The equation of state of the Hubbard model on a chain with triangles, pentagons and four sites per cell

Spin-½ electrons move on an infinite one-dimensional lattice with sites A, B, C and D in each cell. Each cell's bonds, with the far end's cell offset in brackets, are of four types:
  α: A–C, B–D
  β: A–D, B–C
  γ: C–D
  δ: A–C(1), B–D(1)
Coordination numbers are 3 for A and B, and 4 for C and D.

  H = −Σ_bonds t T_ij + Σ_sites U d_i,

with T_ij = Σ_σ (c†_iσ c_jσ + h.c.), n_i = n_i↑ + n_i↓ and d_i = n_i↑ n_i↓. Here t = 1 and U = 2. Let e(n) be the ground-state energy per site at n electrons per site. What do bounds on it prove about the chemical potential, the charge gap at n = 5/4 and phase separation?

Bounds are rounded outwards (lower ones down, upper ones up), and the lines' intercepts down. Percentages come from the printed numbers.

Lower bounds come from Anderson's argument. In a symmetry-averaged state equivalent terms have equal means, so one cell of H − μ Σ n_i has the same mean as any cluster operator h with the same total coefficient for each type of term. That mean is at least the lowest level of h over all particle numbers. The equivalent sites are A ~ B and C ~ D. The coefficients are optimized on the sites A0 C0 D0 C1, and then on A0 B0 C0 D0 A1 B1 C1 D1, there with T_ij and S_i·S_j allowed on further pairs (S_i the spin at i), in 7 s a point. Sites are named by position, so B1 is site B of cell 1. Upper bounds are from matrix-product states of bond dimension up to 56. The gap between the two is given relative to the energy that the upper bound gains over uncorrelated sites, filled at random so as to minimize just the on-site terms.

At n = 5/4, with sites numbered from 1 as listed, the coefficients on four sites, at μ = 2.77, round to
  h = −2 T_12 − 2 T_13 − T_23 − 2 T_14 + 4 d_1 + 0.17 d_2 + 0.17 d_3 + 3.66 d_4 − 5.54 n_1 − 1.14 n_2 − 1.15 n_3 − 3.25 n_4.
With 0, 1, 2, … electrons the lowest levels are about 0.00, −7.82, −14.09, −16.67, −17.86, −17.940, −17.936, −16.52, −14.16. The proved minimum gives e ≥ [−17.9404 + 2.77 × 5]/4 ≥ −1.023.

The table's other lower bounds, including all those on 8 sites, come from separate certificates that are not shown. Unless stated otherwise, what follows uses the better lower bound in each row. Each certificate holds at every density, as a line of slope μ below e(n).
n | lower bound, 4 sites | lower bound, 8 sites | upper bound | uncorrelated sites | gap | the better bound's line
1/8 | −0.443 | −0.443 | −0.428 | 0 | 3.5% | −0.001 − 3.541n
1/4 | −0.880 | −0.860 | −0.795 | 0 | 8.2% | −0.089 − 3.086n
1/2 | −1.644 | −1.290 | −1.238 | 0 | 4.2% | −0.733 − 1.114n
3/4 | −1.720 | −1.345 | −1.294 | 0 | 3.9% | −1.412 + 0.089n
1 | −1.465 | −1.254 | −1.201 | 0 | 4.4% | −1.891 + 0.637n
5/4 | −1.023 | −0.706 | −0.637 | 0.500 | 6.1% | −4.3 + 2.875n
3/2 | −0.169 | 0.028 | 0.091 | 1.000 | 6.9% | −4.847 + 3.25n
13/8 | 0.340 | 0.456 | 0.518 | 1.250 | 8.5% | −5.123 + 3.433n
7/4 | 0.864 | 0.886 | 0.951 | 1.500 | 12% | −6.75 + 4.363n
Exactly, e(0) = 0 and e(2) = 2.

Since e is convex, its slopes on either side of n lie between those of any chords to a lower and a higher density. The best chords give:
  n = 1/8: μ ≥ (−0.443 − 0)/0.125 ≥ −3.55 and μ ≤ (−0.795 + 0.443)/0.125 ≤ −2.81
  n = 1/4: μ ≥ (−0.860 − 0)/0.25 ≥ −3.44 and μ ≤ (−1.238 + 0.860)/0.25 ≤ −1.51
  n = 1/2: μ ≥ (−1.290 + 0.795)/0.25 ≥ −1.98 and μ ≤ (−1.294 + 1.290)/0.25 ≤ −0.01
  n = 3/4: μ ≥ (−1.345 + 1.238)/0.25 ≥ −0.43 and μ ≤ (−1.201 + 1.345)/0.25 ≤ 0.58
  n = 1: μ ≥ (−1.254 + 1.294)/0.25 ≥ 0.16 and μ ≤ (−0.637 + 1.254)/0.25 ≤ 2.47
  n = 5/4: μ ≥ (−0.706 + 1.201)/0.25 ≥ 1.98 and μ ≤ (0.091 + 0.706)/0.25 ≤ 3.19
  n = 3/2: μ ≥ (0.028 + 0.637)/0.25 ≥ 2.66 and μ ≤ (0.951 − 0.028)/0.25 ≤ 3.70
  n = 13/8: μ ≥ (0.456 − 0.091)/0.125 ≥ 2.92 and μ ≤ (0.951 − 0.456)/0.125 ≤ 3.96
  n = 7/4: μ ≥ (0.886 − 0.091)/0.25 ≥ 3.18 and μ ≤ (2 − 0.886)/0.25 ≤ 4.46
The charge gap at n = 5/4, the jump of the slope, is at most 3.19 − 1.98 = 1.21. Chords cannot show that it is positive.

If two densities coexist, e is linear between them. That rules out these pairs, and any that enclose them:
  1/8 and 1/2: mixed with weights 2/3 and 1/3, they have energy at least −0.726, but e(1/4) ≤ −0.795;
  1/4 and 3/4: mixed with weights 1/2 and 1/2, they have energy at least −1.103, but e(1/2) ≤ −1.238;
  1/2 and 1: mixed with weights 1/2 and 1/2, they have energy at least −1.272, but e(3/4) ≤ −1.294;
  3/4 and 5/4: mixed with weights 1/2 and 1/2, they have energy at least −1.026, but e(1) ≤ −1.201;
  1 and 3/2: mixed with weights 1/2 and 1/2, they have energy at least −0.613, but e(5/4) ≤ −0.637;
  13/8 and 2: mixed with weights 2/3 and 1/3, they have energy at least 0.970, but e(7/4) ≤ 0.951.

At a given μ the density minimizes e − μn. A line a + sn and a trial value Φ of e − μn then require a + (s − μ)n ≤ Φ.
  At μ = −2 the state with n = 1/4 reaches −0.295, so n ≥ (−0.295 + 0.001)/(−3.541 + 2) ≥ 0.19 and n ≤ (−0.295 + 0.733)/(−1.114 + 2) ≤ 0.50.
  At μ = −0.5 the state with n = 1/2 reaches −0.988, so n ≥ (−0.988 + 0.733)/(−1.114 + 0.5) ≥ 0.41 and n ≤ (−0.988 + 1.412)/(0.089 + 0.5) ≤ 0.72.
  At μ = 1 the state with n = 1 reaches −2.201, so n ≥ (−2.201 + 1.412)/(0.089 − 1) ≥ 0.86 and n ≤ (−2.201 + 4.300)/(2.875 − 1) ≤ 1.12.
  At μ = 3 the state with n = 3/2 reaches −4.409, so n ≥ (−4.409 + 1.891)/(0.637 − 3) ≥ 1.06 and n ≤ (−4.409 + 5.123)/(3.433 − 3) ≤ 1.65.